CH₂⁷⁺ as a scalene triangle: a two-sided bound from Temple's inequality, with the next level bounded by Sturmians

An electron moves around these fixed nuclei, with positions (x, y, z) in bohr:
  1: charge 6 at (0, 0, 0)
  2: charge 1 at (0.23, −0.16, 0)
  3: charge 1 at (0.37, 0.04, 0)
E is the ground-state energy. In atomic units, without the constant repulsion between the nuclei, H = −∇²/2 + V, where V is the sum over the nuclei of −(charge)/(distance from the nucleus). Write Δ for ∇².
A variational calculation with many Gaussians gives E ≈ −24.087 (computed). It guides the search, but the proof does not rely on it. The task is to bound E from both sides, without a basis set. Proved bounds are rounded outwards at each step, and the window comes from the printed bounds.

Let E₁ be the next level among states that are even in z, as the lowest one is. On these states (H − E)(H − E₁) ≥ 0, as no level lies between. For a trial state with mean ⟨H⟩ < E₁ and variance σ² = ⟨H²⟩ − ⟨H⟩², that gives
  ⟨H⟩ − σ²/(E₁ − ⟨H⟩) ≤ E ≤ ⟨H⟩ (Temple's inequality).
E₁ may be replaced by a proved lower bound that is still above ⟨H⟩, but not by a variational estimate, which is too high. So first bound E₁ from below.

Let T = (k² − ∇²)/2. By the Birman–Schwinger principle, H has as many levels below −k²/2 as −kT⁻¹V has eigenvalues above k. For one nucleus of charge Z, that operator's eigenvalues are Z/n, and its eigenfunctions are the Sturmians of shell n, which are hydrogen-like orbitals that all have the exponent k. Keep the shells n ≤ N on each nucleus, and raise its other eigenvalues to Z/(N + 1). In the inner product ⟨f|T|g⟩, that gives
  −kT⁻¹V ≤ C + F,
where the number C is the sum of Z/(N + 1) over the nuclei, and F is the sum of Z(1/n − 1/(N + 1)) times the projection on each shell that is kept. F has finite rank, so its eigenvalues are those of a small matrix of the Sturmians' overlaps. These are polynomials times exponentials, such as (1 + kR) exp(−kR) for two 1s Sturmians a distance R apart. If C plus F's second largest eigenvalue on these states is at most k, then E₁ ≥ −k²/2. Each step tries one more shell on each group of nuclei, up to N = 3, and keeps the best if it gains enough. Here are the smallest such k, rounded up, as shells are added, where N is listed for the groups of nuclei {1}, {2} and {3}:
  N | size of the matrix | C | k | F's two largest eigenvalues | −k²/2, rounded down
  1, 1, 1 | 3 | 4.000 | 4.47 | 3.394, 0.467 | −10.00
One more step, not shown, raises the bound by less than 5% of its distance from the computed E, so it is not kept. At k = 4.47, the condition was verified in interval arithmetic, which proves E₁ ≥ −10.

Terms that are alike share a coefficient, and are written as sums:
  Σ is over all the nuclei
  Σ_A is over nucleus 1
  Σ_B is over nucleus 2
  Σ_K is over the pair (2, 3), 0.24 apart
  Σ_L is over the pair (1, 2), 0.28 apart
  Σ_M is over the pair (1, 3), 0.37 apart
  Σ_T is over the triple (1, 2, 3)
Inside a sum, a, b and d are the electron's distances from the first, second and third nucleus. So |∇a| = 1 and Δa = 2/a, and c = ∇a·∇b is the cosine of the angle between the directions to the two nuclei. Also r² = x² + y² + z².

Now take ψ = P, with P a combination of Slater-like functions, so that Hψ = VP − ΔP/2. The variance is the mean square of Hψ/ψ − ⟨H⟩, the deviation of the local energy. The tables of regions show where that is large, but do not steer the search. Each round scans a fixed list of functions, with exponents and constants sized from the variational calculation, skipping any that are nearly combinations of those in use. Of the candidates that do not raise ⟨H⟩ too far, it keeps the one that gives the least σ². The others shown are sampled afterwards, favouring a low σ² or ⟨H⟩ but leaving out near-ties with the one kept. These rounds are only computed, and the last state is then treated rigorously.

Using the computed E, draw an exponent at random near 0.9√(−2E), and round it. Start with equal orbitals on all the nuclei, P = Σ(exp(−6a)).
Then ⟨H⟩ ≈ −18.7 and σ² ≈ 290. Temple's correction is about 290/8.7 ≈ 33.

Round 1. The variance comes from these regions:
  region | probability | share of σ² | mean deviation there
  within 0.1 of nucleus 1 | 4% | 13% | −29
  within 0.1 of nucleus 2 | 5% | 31% | 28
  within 0.1 of nucleus 3 | 4% | 38% | 37
  in between | 64% | 17% | −2
  over 0.3 from every nucleus | 23% | 1% | −2.1
Some of the candidates have these Laplacians:
  f = Σ_B(a exp(−10a)), Δf = Σ_B((2/a − 40 + 100a) exp(−10a)).
  f = Σ_A(exp(−6a)), Δf = Σ_A((36 − 12/a) exp(−6a)).
  f = Σ_M(b exp(−6a)), Δf = Σ_M((2/b − 12b/a + 36b − 12c) exp(−6a)).
  f = Σ_L(exp(−1.2a − 4.8b)), Δf = Σ_L((−2.4/a − 9.6/b + 1.44(17 + 8c)) exp(−1.2a − 4.8b)).
With the coefficients that minimize σ² for each of the 90 candidates, the results include:
  function | its coefficient | ⟨H⟩ | σ²
  Σ_B(a exp(−10a)) | 6.6 | −18.39 | 203
  Σ_A(exp(−6a)) | 25 | −23.92 | 4.71
  Σ_M(b exp(−6a)) | 19 | −21.73 | 70.5
  Σ_L(exp(−1.2a − 4.8b)) | no gain (meaning under about 1%)
Keep Σ_A(exp(−6a)). Rounded, P = Σ(exp(−6a)) + 30 Σ_A(exp(−6a)).
Then ⟨H⟩ ≈ −23.92 and σ² ≈ 4.8. Temple's correction is about 4.8/14 ≈ 0.34.

Round 2. The variance comes from these regions:
  region | probability | share of σ² | mean deviation there
  within 0.1 of nucleus 1 | 11% | 8% | −1.4
  within 0.1 of nucleus 2 | 1% | 12% | −6
  within 0.1 of nucleus 3 | 1% | 2% | −1.5
  in between | 63% | 50% | −0.4
  over 0.3 from every nucleus | 24% | 28% | 2.2
Some of the candidates have these Laplacians:
  f = y exp(−6√(0.05 + r²))/(0.05 + r²), Δf = (−30y/((0.05 + r²)√(0.05 + r²)) − 10y/(0.05 + r²)² + 36r²y/(0.05 + r²)² + 30r²y/((0.05 + r²)²√(0.05 + r²)) + 8r²y/(0.05 + r²)³) exp(−6√(0.05 + r²)).
  f = Σ_L(b exp(−6a)), Δf = Σ_L((2/b − 12b/a + 36b − 12c) exp(−6a)).
  f = Σ_L(exp(−6a)/(0.5 + b)), Δf = Σ_L((−12/(a(0.5 + b)) + 36/(0.5 + b) − 2/(b(0.5 + b)²) + 12c/(0.5 + b)² + 2/(0.5 + b)³) exp(−6a)).
  f = Σ_A(a exp(−6a)), Δf = Σ_A((2/a − 24 + 36a) exp(−6a)).
With the coefficients that minimize σ² for each of the 89 candidates, the results include:
  function | its coefficient | ⟨H⟩ | σ²
  y exp(−6√(0.05 + r²))/(0.05 + r²) | −0.48 | −23.928 | 4.54
  Σ_L(b exp(−6a)) | −15 | −24.071 | 0.824
  Σ_L(exp(−6a)/(0.5 + b)) | 9.4 | −24.035 | 1.63
  Σ_M(b exp(−6a)) | −14 | −24.056 | 1.53
  Σ_A(a exp(−6a)) | −3.8 | −23.973 | 3.86
Keep Σ_L(b exp(−6a)). Rounded, P = Σ(exp(−6a)) + 35 Σ_A(exp(−6a)) − 15 Σ_L(b exp(−6a)).
Then ⟨H⟩ ≈ −24.069 and σ² ≈ 0.83. Temple's correction is about 0.83/14 ≈ 0.059.

Round 3. The variance comes from these regions:
  region | probability | share of σ² | mean deviation there
  within 0.1 of nucleus 1 | 12% | 18% | within ±0.05
  within 0.1 of nucleus 2 | 1% | 4% | −1.0
  within 0.1 of nucleus 3 | 1% | 9% | −1.5
  in between | 66% | 57% | −0.1
  over 0.3 from every nucleus | 20% | 12% | 0.6
Some of the candidates have these Laplacians:
  f = Σ_K((a − b)² exp(−3a − 3b)), Δf = Σ_K((4(a − b)/a − 6(a − b)²/a − 4(a − b)/b − 6(a − b)²/b + 4(1 − c) + 18(1 + c)(a − b)²) exp(−3a − 3b)).
  f = Σ_M(a exp(−6b)), Δf = Σ_M((2/a − 12a/b + 36a − 12c) exp(−6b)).
  f = Σ_L(exp(−6b)/(0.2 + a)), Δf = Σ_L((−12/(b(0.2 + a)) + 36/(0.2 + a) − 2/(a(0.2 + a)²) + 12c/(0.2 + a)² + 2/(0.2 + a)³) exp(−6b)).
  f = Σ_B(a² exp(−10a)), Δf = Σ_B((6 − 60a + 100a²) exp(−10a)).
  f = Σ_M(exp(−6b)/(0.2 + a)), Δf = Σ_M((−12/(b(0.2 + a)) + 36/(0.2 + a) − 2/(a(0.2 + a)²) + 12c/(0.2 + a)² + 2/(0.2 + a)³) exp(−6b)).
With the coefficients that minimize σ² for each of the 88 candidates, the results include:
  function | its coefficient | ⟨H⟩ | σ²
  Σ_K((a − b)² exp(−3a − 3b)) | −6.7 | −24.075 | 0.642
  Σ_M(a exp(−6b)) | −0.71 | −24.070 | 0.753
  Σ_M(b exp(−6a)) | −6.4 | −24.082 | 0.528
  Σ_L(exp(−6b)/(0.2 + a)) | no gain
  Σ_B(a² exp(−10a)) | no gain
  Σ_M(exp(−6b)/(0.2 + a)) | 0.11 | −24.072 | 0.805
Keep Σ_M(b exp(−6a)). Rounded, P = Σ(exp(−6a)) + 36 Σ_A(exp(−6a)) − 11 Σ_L(b exp(−6a)) − 6 Σ_M(b exp(−6a)).
Then ⟨H⟩ ≈ −24.081 and σ² ≈ 0.53. Temple's correction is about 0.53/14 ≈ 0.038.

Round 4. The variance comes from these regions:
  region | probability | share of σ² | mean deviation there
  within 0.1 of nucleus 1 | 12% | 29% | within ±0.05
  within 0.1 of nucleus 2 | 2% | 11% | −1.8
  within 0.1 of nucleus 3 | 1% | 14% | 0.3
  in between | 66% | 38% | −0.1
  over 0.3 from every nucleus | 19% | 8% | 0.40
Some of the candidates have these Laplacians:
  f = Σ_K(exp(−3a − 3b)/(a + b)), Δf = Σ_K((−6/(a(a + b)) − 6/(b(a + b)) + 18(1 + c)/(a + b) − 2/(a(a + b)²) − 2/(b(a + b)²) + 12(1 + c)/(a + b)² + 4(1 + c)/(a + b)³) exp(−3a − 3b)).
  f = Σ_M((b² − a²) exp(−10b)), Δf = Σ_M((20a²/b − 60b − 100a² + 40ac + 100b²) exp(−10b)).
  f = Σ_B(exp(−20a)), Δf = Σ_B((400 − 40/a) exp(−20a)).
  f = z² exp(−6√(0.05 + r²))/(0.05 + r²), Δf = (2/(0.05 + r²) − 42z²/((0.05 + r²)√(0.05 + r²)) − 14z²/(0.05 + r²)² + 36r²z²/(0.05 + r²)² + 30r²z²/((0.05 + r²)²√(0.05 + r²)) + 8r²z²/(0.05 + r²)³) exp(−6√(0.05 + r²)).
  f = Σ_K(a exp(−6b)), Δf = Σ_K((2/a − 12a/b + 36a − 12c) exp(−6b)).
With the coefficients that minimize σ² for each of the 87 candidates, the results include:
  function | its coefficient | ⟨H⟩ | σ²
  Σ_T(exp(−2a − 2b − 2d)) | 0.97 | −24.082 | 0.495
  Σ_K(exp(−3a − 3b)/(a + b)) | 0.081 | −24.082 | 0.505
  Σ_M((b² − a²) exp(−10b)) | 1.9 | −24.083 | 0.376
  Σ_B(exp(−20a)) | no gain
  z² exp(−6√(0.05 + r²))/(0.05 + r²) | −0.64 | −24.082 | 0.515
  Σ_K(a exp(−6b)) | −1.4 | −24.083 | 0.353
Keep Σ_K(a exp(−6b)). Rounded, P = Σ(exp(−6a)) + 30 Σ_A(exp(−6a)) − 8 Σ_L(b exp(−6a)) − 6.6 Σ_M(b exp(−6a)) − 1.4 Σ_K(a exp(−6b)).
Then ⟨H⟩ ≈ −24.084 and σ² ≈ 0.36. Temple's correction is about 0.36/14 ≈ 0.026.

Round 5. The variance comes from these regions:
  region | probability | share of σ² | mean deviation there
  within 0.1 of nucleus 1 | 12% | 45% | within ±0.05
  within 0.1 of nucleus 2 | 2% | 11% | −0.4
  within 0.1 of nucleus 3 | 1% | 5% | −0.3
  in between | 66% | 34% | −0.05
  over 0.3 from every nucleus | 19% | 5% | 0.21
Some of the candidates have these Laplacians:
  f = Σ_K(exp(−6b)/(0.2 + a)), Δf = Σ_K((−12/(b(0.2 + a)) + 36/(0.2 + a) − 2/(a(0.2 + a)²) + 12c/(0.2 + a)² + 2/(0.2 + a)³) exp(−6b)).
  f = Σ_M((a² − b²) exp(−10a)), Δf = Σ_M((−60a + 20b²/a + 100a² − 100b² + 40bc) exp(−10a)).
  f = x² exp(−6√(0.05 + r²))/(0.05 + r²), Δf = (2/(0.05 + r²) − 42x²/((0.05 + r²)√(0.05 + r²)) − 14x²/(0.05 + r²)² + 36r²x²/(0.05 + r²)² + 30r²x²/((0.05 + r²)²√(0.05 + r²)) + 8r²x²/(0.05 + r²)³) exp(−6√(0.05 + r²)).
With the coefficients that minimize σ² for each of the 86 candidates, the results include:
  function | its coefficient | ⟨H⟩ | σ²
  Σ_K(exp(−6b)/(0.2 + a)) | no gain
  Σ_M((a² − b²) exp(−10a)) | −2.7 | −24.084 | 0.249
  x² exp(−6√(0.05 + r²))/(0.05 + r²) | 0.93 | −24.084 | 0.322
Keep Σ_M((a² − b²) exp(−10a)). Rounded, P = Σ(exp(−6a)) + 30 Σ_A(exp(−6a)) − 7 Σ_L(b exp(−6a)) − 7.3 Σ_M(b exp(−6a)) − 1.4 Σ_K(a exp(−6b)) − 3 Σ_M((a² − b²) exp(−10a)).
Then ⟨H⟩ ≈ −24.083 and σ² ≈ 0.25. Temple's correction is about 0.25/14 ≈ 0.018.
One more round finds a smaller σ², but it is below the search's preset floor on σ², so that state is not kept, and the search stops.

For the last state kept, integration with interval arithmetic on boxes, with separate bounds at the nuclei and far away, gives −24.0850 ≤ ⟨H⟩ ≤ −24.0819 and σ² ≤ 0.257. Temple's correction is at most 0.257/14.0 ≤ 0.0184, which proves −24.1034 ≤ E ≤ −24.0819, a window of 0.022.